Euler–Rayleigh sums for a finite-range well in five dimensions

(a) A particle in five dimensions has H = p² − λv, with ħ = 1, v = 2 − r² for r < 1 and v = 0 beyond. Enclose the coupling λ₁ above which it has a negative level with angular momentum ℓ = 3. Also bound the next such coupling λ₂ with the same symmetry.
(b) As in (a), with v = 3 − r² in place of 2 − r².
(c) As in (a), with v = 4 − r² in place of 2 − r².

Bounds are rounded outwards (lower ones down, upper ones up). Gaps and percentages come from the rounded numbers as printed.

(a) Writing ψ = r³Yf(r), with Y a spherical harmonic, makes f a radial function in 11 dimensions, with ∇²f = f″ + 10f′/r and weight r¹⁰. At zero energy f ∝ 1/r⁹ outside, so f′(1) = −9f(1). The regular solution of −∇²f = λvf is Σ(−λ)ᵏfₖ, with f₀ = 1, and each rⁿ in vfₖ puts rⁿ⁺²/((n + 2)(n + 11)) into fₖ₊₁. With cₖ = fₖ(1) + fₖ′(1)/9, Σ(−λ)ᵏcₖ is entire of order ½ and equals Π(1 − λ/λⱼ). Newton's identities give sₖ = Σλⱼ⁻ᵏ, and sₖ^(−1/k) < λ₁ < sₖ₋₁/sₖ.

Order 1:
  f₁ = r²/11 − r⁴/52
  c₁ = 1/9 − 1/36 = 1/12
  s₁ = c₁ = 1/12
so λ₁ ≥ 12.

Order 2:
  f₂ = r⁴/286 − 37r⁶/25740 + r⁸/7072
  c₂ = 1/198 − 37/15444 + 1/3744 = 361/123552
  s₂ = c₁s₁ − 2c₂ = 1/144 − 361/61776 = 17/15444
so λ₁ ≥ 30.1 and λ₁ ≤ 75.8.

Order 3:
  f₃ = r⁶/12870 − 41r⁸/875160 + 3011r¹⁰/332560800 − r¹²/1782144
  c₃ = 1/7722 − 41/463320 + 3011/157528800 − 1/763776 = 1123/19094400
  s₃ = c₁s₂ − c₂s₁ + 3c₃ = 17/185328 − 361/1482624 + 1123/6364800 = 3/121550
so λ₁ ≥ 34.3 and λ₁ ≤ 44.6.

So 34.3 ≤ λ₁ ≤ 44.6, a gap of 28% of λ₁ itself. Numerically (uncertified) λ₁ ≈ 36.17. On the same scale the lower bounds 12.0, 30.1 and 34.3 miss it by 67%, 17% and 5.2%, and the upper bounds 75.8 and 44.6 by 110% and 23%.

Removing the first term from s₃, which works best, gives λ₂ ≥ (3/121550 − 1/44.6³)^(−1/3) ≥ 42, against about 72.0 (uncertified).

(b) Order 1:
  f₁ = 3r²/22 − r⁴/52
  c₁ = 1/6 − 1/36 = 5/36
  s₁ = c₁ = 5/36
so λ₁ ≥ 7.2.

Order 2:
  f₂ = 9r⁴/1144 − 37r⁶/17160 + r⁸/7072
  c₂ = 1/88 − 37/10296 + 1/3744 = 331/41184
  s₂ = c₁s₁ − 2c₂ = 25/1296 − 331/20592 = 149/46332
so λ₁ ≥ 17.6 and λ₁ ≤ 43.2.

Order 3:
  f₃ = 3r⁶/11440 − 41r⁸/388960 + 3011r¹⁰/221707200 − r¹²/1782144
  c₃ = 1/2288 − 41/205920 + 3011/105019200 − 1/763776 = 55727/210038400
  s₃ = c₁s₂ − c₂s₁ + 3c₃ = 745/1667952 − 1655/1482624 + 55727/70012800 = 22391/177219900
so λ₁ ≥ 19.92 and λ₁ ≤ 25.46.

So 19.92 ≤ λ₁ ≤ 25.46, a gap of 27% of λ₁ itself. Numerically (uncertified) λ₁ ≈ 20.862. On the same scale the lower bounds 7.20, 17.60 and 19.92 miss it by 65%, 16% and 4.5%, and the upper bounds 43.20 and 25.46 by 107% and 22%.

Removing the first term from s₃, which works best, gives λ₂ ≥ (22391/177219900 − 1/25.46³)^(−1/3) ≥ 24.7, against about 43.2 (uncertified).

(c) Order 1:
  f₁ = 2r²/11 − r⁴/52
  c₁ = 2/9 − 1/36 = 7/36
  s₁ = c₁ = 7/36
so λ₁ ≥ 5.14.

Order 2:
  f₂ = 2r⁴/143 − 37r⁶/12870 + r⁸/7072
  c₂ = 2/99 − 37/7722 + 1/3744 = 149/9504
  s₂ = c₁s₁ − 2c₂ = 49/1296 − 149/4752 = 23/3564
so λ₁ ≥ 12.4 and λ₁ ≤ 30.2.

Order 3:
  f₃ = 4r⁶/6435 − 41r⁸/218790 + 3011r¹⁰/166280400 − r¹²/1782144
  c₃ = 4/3861 − 41/115830 + 3011/78764400 − 1/763776 = 453023/630115200
  s₃ = c₁s₂ − c₂s₁ + 3c₃ = 161/128304 − 1043/342144 + 453023/210038400 = 32189/88609950
so λ₁ ≥ 14.01 and λ₁ ≤ 17.77.

So 14.01 ≤ λ₁ ≤ 17.77, a gap of 26% of λ₁ itself. Numerically (uncertified) λ₁ ≈ 14.633. On the same scale the lower bounds 5.14, 12.40 and 14.01 miss it by 65%, 15% and 4.3%, and the upper bounds 30.20 and 17.77 by 106% and 21%.

Removing the first term from s₃, which works best, gives λ₂ ≥ (32189/88609950 − 1/17.77³)^(−1/3) ≥ 17.5, against about 30.9 (uncertified).